Stability against breakup of charges (−3, −2, +6, −1) of masses (5, 2, 1.5, 1)

Four point charges move in continuous three-dimensional space, with H = Σ pᵢ²/2mᵢ + Σᵢ<ⱼ qᵢqⱼ/rᵢⱼ and ħ = 1. Particles 1 to 4 have charges −3, −2, +6, −1 and masses 5, 2, 1.5, 1. E is the bottom of the spectrum, at zero total momentum. Labels such as 13 name groups of particles. Is there a bound state, and by how much?

All bounds are rounded outwards (lower ones down, upper ones up). Percentages come from the printed numbers and, except the first trial function's, are rounded down.

By the HVZ theorem the continuum starts at the lowest breakup into two fragments. A trial energy proves binding only against lower bounds on those. A fragment with no attraction counts as 0, and a pair with attraction −g/r and ν = 1/mᵢ + 1/mⱼ has −g²/(2ν). Triples are bounded below by a verified local energy (Barta) or by their pairs. Upper bounds come from Gaussians or from their own breakups. Rounded outwards:
13: g = 18, ν = 13/15, energy [−186.924, −186.923]
23: g = 12, ν = 7/6, energy [−61.715, −61.714]
34: g = 6, ν = 5/3, energy −10.8
123: [−213.376, −212.892], at least 13% below its pair 13
134: [−191.168, −190.736], at least 2.0% below its pair 13
234: [−68.037, −67.875], at least 9.9% below its pair 23

The breakups are:
fragments | their charges | energy
123 + 4 | +1, −1 | [−213.376, −212.892]
134 + 2 | +2, −2 | [−191.168, −190.736]
13 + 24 | +3, −3 | [−186.924, −186.923]
234 + 1 | +3, −3 | [−68.037, −67.875]
14 + 23 | −4, +4 | [−61.715, −61.714]
12 + 34 | −5, +5 | −10.8
124 + 3 | −6, +6 | 0
The lowest is 123 + 4. If the lowest breakup has oppositely charged fragments, their 1/r tail binds them. Here every breakup is of that type. So the system is bound whatever a trial function gives.

A first trial function is exp(−Σ aᵢⱼrᵢⱼ²), with a₁₃ = 120, a₂₃ = 9.1, a₃₄ = 0.11 and the rest zero. Its kinetic energy is (3/2)Σaν ≈ (3/2)(120 × 13/15 + 9.1 × 7/6 + 0.11 × 5/3) ≈ 172.2. Each ⟨1/r⟩ is √(8/(πΩ)), where Ω is the pair's resistance in a network of conductances aᵢⱼ: Ω₁₂ = 0.1182, Ω₁₃ = 0.008333, Ω₁₄ = 9.099, Ω₂₃ = 0.1099, Ω₂₄ = 9.201, Ω₃₄ = 9.091. The potential energy is 6 × 4.642 − 18 × 17.48 + 3 × 0.5290 − 12 × 4.814 + 2 × 0.5261 − 6 × 0.5293 ≈ −345.1. The total, about −172.9, is 19% short of −213.376.

Sums of such Gaussians, with every aᵢⱼ locally optimized as a random search adds terms, under a growing cap on their widths, give in ball arithmetic the upper bounds U. Margins are relative, and rounded down.
Gaussians | U | margin below −213.376 | below −212.892 (no proof) | seconds
1 | −179.7 | −15.8% | −15.6% | 0.07
3 | −206.1 | −3.41% | −3.20% | 0.1
8 | −212.4 | −0.458% | −0.232% | 0.2
20 | −213.228 | −0.0694% | 0.157% | 0.7
60 | −213.357 | −0.00891% | 0.218% | 1.8
200 | −213.372 | −0.00188% | 0.225% | 8.2

The system is bound, as argued above. But U doesn't get below −213.376, so no least binding energy is proved. A separate splitting of H into triples gives E ≥ −214.54, so the binding energy is at most 1.65.

In the last trial state (⟨1/r⟩ is rounded so as to raise the energy, and ⟨r⟩ is uncertified):
pairs | qᵢqⱼ | ⟨1/r⟩ | ⟨r⟩ | ⟨r⟩ of the pair alone
12 | +6 | 7.4578 | 0.184 | –
13 | −18 | 20.671 | 0.0726 | 0.0722
14 | +3 | 0.97563 | 1.57 | –
23 | −12 | 8.1970 | 0.182 | 0.146
24 | +2 | 0.94931 | 1.58 | –
34 | −6 | 0.97701 | 1.57 | 0.417